A quantum dot of 23 unit cubes in four layers

Layer 1:
· · · · · ·
· · · A · ·
· · · · · ·
· · · · · ·

Layer 2:
· · · · · ·
B C D E · ·
F · · · · ·
G · · · · ·

Layer 3:
· · H I · ·
· · J K · ·
· · L M · ·
· · · · · ·

Layer 4:
· · N O P ·
· · Q R S T
· · U V W ·
· · · · · ·

Layers are stacked along z, with x to the right and y up the page. Bound the lowest eigenvalue λ of the continuum −∇² in the union of A to W, with ψ = 0 on its surface. How is the kinetic energy shared between the directions?

Bounds, including the ranges in percent, are rounded outwards (lower ones down, upper ones up). Gaps and those ranges come from the printed bounds.

Enlarging the dot lowers λ, so the enclosing 6×4×4 box gives λ ≥ π²(1/36 + 1/16 + 1/16) ≥ 1.507. The ball of the same volume 23, with a radius just under 1.7642, lies lower too (Faber–Krahn), so λ ≥ π²/1.7642² ≥ 3.171. Along a wall-to-wall chord of length ℓ, the kinetic energy is at least π²/ℓ² per unit probability. Summed over the axis-parallel chords through a point, 1/ℓ² is 1/16 + 1/16 + 1/9 = 17/72 in R; 1/16 + 1/9 + 1/9 = 41/144 in Q; 1/16 + 1/9 + 1/4 = 61/144 in K; 1/9 + 1/9 + 1/4 = 17/36 in J, N, O, U and V; 1/9 + 1/4 + 1/4 = 11/18 in H, I, L and M; 1/16 + 1/16 + 1 = 9/8 in E; and no less in A, B, C, D, F, G, P, S, T and W. So λ ≥ 17π²/72 ≥ 2.330.

A plane section, which costs at least its own lowest level (certified separately), can replace two of the chords. Each cube then pays for its section and for the chord normal to it.

normal | sections and their lower bounds | a cheapest cube | λ ≥
x | AEIKMORV, DHJLNQU 3.26; BFG, PSW 10.96; C, T 19.73 | D: 3.26 + π²/16 | 3.87
y | ABCDEJKQRST 3.33; HINOP, LMUVW 4.69; F, G 19.73 | B: 3.33 + π²/9 | 4.42
z | NOPQRSTUVW 2.10; HIJKLM 3.56; BCDEFG 9.15; A 19.73 | R: 2.10 + π²/16 | 2.71

The inscribed 2×3×2 box HIJKLMNOQRUV gives λ ≤ 11π²/18 ≤ 6.032. A better trial state mixes the normalized ground states of three boxes, each extended by zero: u₁ on HIJKLMNOQRUV (2×3×2, level 6.032), u₂ on NOPQRSUVW (3×3×1, level 12.07) and u₃ on DEJKQR (2×1×3, level 13.44). Where they overlap, (∫uᵢuⱼ, ∫∇uᵢ·∇uⱼ) is (0.486, 2.27) for u₁u₂; (0.580, 2.71) for u₁u₃; (0.207, 0.684) for u₂u₃. These are rounded to the safe side, and ψ = 10u₁ + u₂ + u₃ has ∫ψ² ≥ 123.734 and ∫|∇ψ|² ≤ 729.678, so λ ≤ 5.898.

Hersch's method gives each shared face its own number p, and adds p∫ψ² over that face to the energy on one side and −p∫ψ² on the other, which changes nothing in total. Each cube then separates into intervals with these Robin coefficients at their ends (∞ at walls), and λ is at least the lowest cube's level. The table gives each interval's two coefficients and its ground state, with rounded constants and coordinates measured within the cube, and adds up the exact levels, each rounded down.

cube | x ends: ground state | y | z | level ≥
A | (∞, ∞): sin(πx) | (∞, ∞): sin(πy) | (∞, −3.8): sinh(3.80z) | 9.86 + 9.86 − 14.42 = 5.30
B | (∞, −3.33): sinh(3.32x) | (3.79, ∞): sin(2.55(1−y)) | (∞, ∞): sin(πz) | −11.04 + 6.49 + 9.86 = 5.31
C | (3.33, −3.79): cosh(3.79x + 1.4) | (∞, ∞): sin(πy) | (∞, ∞): sin(πz) | −14.37 + 9.86 + 9.86 = 5.35
D | (3.79, −0.06): sin(1.21x + 0.31) | (∞, ∞): sin(πy) | (∞, −2.48): sinh(2.44z) | 1.46 + 9.86 − 5.97 = 5.35
E | (0.06, ∞): sin(1.61(1−x)) | (∞, ∞): sin(πy) | (3.8, −2.67): sinh(2.67z + 0.87) | 2.58 + 9.86 − 7.11 = 5.33
F | (∞, ∞): sin(πx) | (3.8, −3.79): sinh(3.79y + 3.3) | (∞, ∞): sin(πz) | 9.86 − 14.37 + 9.86 = 5.35
G | (∞, ∞): sin(πx) | (∞, −3.8): sinh(3.80y) | (∞, ∞): sin(πz) | 9.86 − 14.42 + 9.86 = 5.30
H | (∞, −0.15): sin(1.47x) | (−0.92, ∞): sin(0.486(1−y)) | (∞, 0.25): sin(1.72z) | 2.15 + 0.23 + 2.94 = 5.32
I | (0.15, ∞): sin(1.66(1−x)) | (−0.88, ∞): sin(0.593(1−y)) | (∞, −0.12): sin(1.49z) | 2.75 + 0.35 + 2.22 = 5.32
J | (∞, −0.13): sin(1.48x) | (0.92, 0.92): cos(1.26y − 0.63) | (2.48, 0.17): sin(1.24z + 0.46) | 2.20 + 1.58 + 1.54 = 5.32
K | (0.13, ∞): sin(1.65(1−x)) | (0.88, 0.88): cos(1.24y − 0.62) | (2.67, −0.17): sin(1.04z + 0.37) | 2.72 + 1.52 + 1.07 = 5.31
L | (∞, −0.15): sin(1.47x) | (∞, −0.92): sin(0.486y) | (∞, 0.25): sin(1.72z) | 2.15 + 0.23 + 2.94 = 5.32
M | (0.15, ∞): sin(1.66(1−x)) | (∞, −0.88): sin(0.593y) | (∞, −0.12): sin(1.49z) | 2.75 + 0.35 + 2.22 = 5.32
N | (∞, −0.13): sin(1.48x) | (−0.57, ∞): sin(1.09(1−y)) | (−0.25, ∞): sin(1.39(1−z)) | 2.20 + 1.18 + 1.94 = 5.32
O | (0.13, 2.4): sin(1.21(1−x) + 0.47) | (−0.58, ∞): sin(1.08(1−y)) | (0.12, ∞): sin(1.64(1−z)) | 1.46 + 1.15 + 2.70 = 5.31
P | (−2.4, ∞): sinh(2.36(1−x)) | (−0.63, ∞): sin(1.02(1−y)) | (∞, ∞): sin(πz) | −5.56 + 1.03 + 9.86 = 5.33
Q | (∞, −0.14): sin(1.48x) | (0.57, 0.57): cos(1.02y − 0.51) | (−0.17, ∞): sin(1.45(1−z)) | 2.17 + 1.03 + 2.11 = 5.31
R | (0.14, 2.39): sin(1.22(1−x) + 0.47) | (0.58, 0.58): cos(1.03y − 0.51) | (0.17, ∞): sin(1.67(1−z)) | 1.47 + 1.05 + 2.79 = 5.31
S | (−2.39, 3.8): sinh(2.38(1−x) + 0.74) | (0.63, 0.63): cos(1.07y − 0.53) | (∞, ∞): sin(πz) | −5.67 + 1.13 + 9.86 = 5.32
T | (−3.8, ∞): sinh(3.80(1−x)) | (∞, ∞): sin(πy) | (∞, ∞): sin(πz) | −14.42 + 9.86 + 9.86 = 5.30
U | (∞, −0.13): sin(1.48x) | (∞, −0.57): sin(1.09y) | (−0.25, ∞): sin(1.39(1−z)) | 2.20 + 1.18 + 1.94 = 5.32
V | (0.13, 2.4): sin(1.21(1−x) + 0.47) | (∞, −0.58): sin(1.08y) | (0.12, ∞): sin(1.64(1−z)) | 1.46 + 1.15 + 2.70 = 5.31
W | (−2.4, ∞): sinh(2.36(1−x)) | (∞, −0.63): sin(1.02y) | (∞, ∞): sin(πz) | −5.56 + 1.03 + 9.86 = 5.33

Hence λ ≥ 5.30, set by A, G and T, which beats the planes' 4.42. Subdividing tightens this. Each row below uses the optimal p on its grid for the lower bound, and Rayleigh–Ritz with piecewise triquadratic functions for the upper one. Graded parts grow as 1:3:5 from both ends.

parts per side | numbers p | functions | lower | upper | gap/upper | time
1 | 34 | 73 | 5.33 | 5.63 | 5.3% | 9 ms
2 equal | 412 | 971 | 5.40 | 5.58 | 3.2% | 50 ms
4 equal | 3856 | 9655 | 5.472 | 5.555 | 1.5% | 1.0 s
4 graded | 3856 | 9655 | 5.494 | 5.550 | 1.0% | 0.9 s
6 graded | 13644 | 34883 | 5.517 | 5.546 | 0.52% | 9.9 s

Let T be the ground state's kinetic energy along one axis. Multiplying that term by t is the same as dividing lengths along the axis by √t, and the new level is at most 5.546 + (t − 1)T.

axis | t | lower | upper | hence
x | 0.64 | 4.715 | 4.762 | T ≤ 2.31
x | 1.44 | 6.406 | 6.475 | T ≥ 1.95
y | 0.64 | 5.025 | 5.084 | T ≤ 1.45
y | 1.44 | 6.023 | 6.077 | T ≥ 1.08
z | 0.64 | 4.683 | 4.730 | T ≤ 2.40
z | 1.44 | 6.390 | 6.462 | T ≥ 1.91

With 5.517 ≤ λ ≤ 5.546, T is 35% to 42% of λ along x (the best trial state has 38.7%), 19% to 27% of λ along y (the best trial state has 22.3%) and 34% to 44% of λ along z (the best trial state has 39.0%).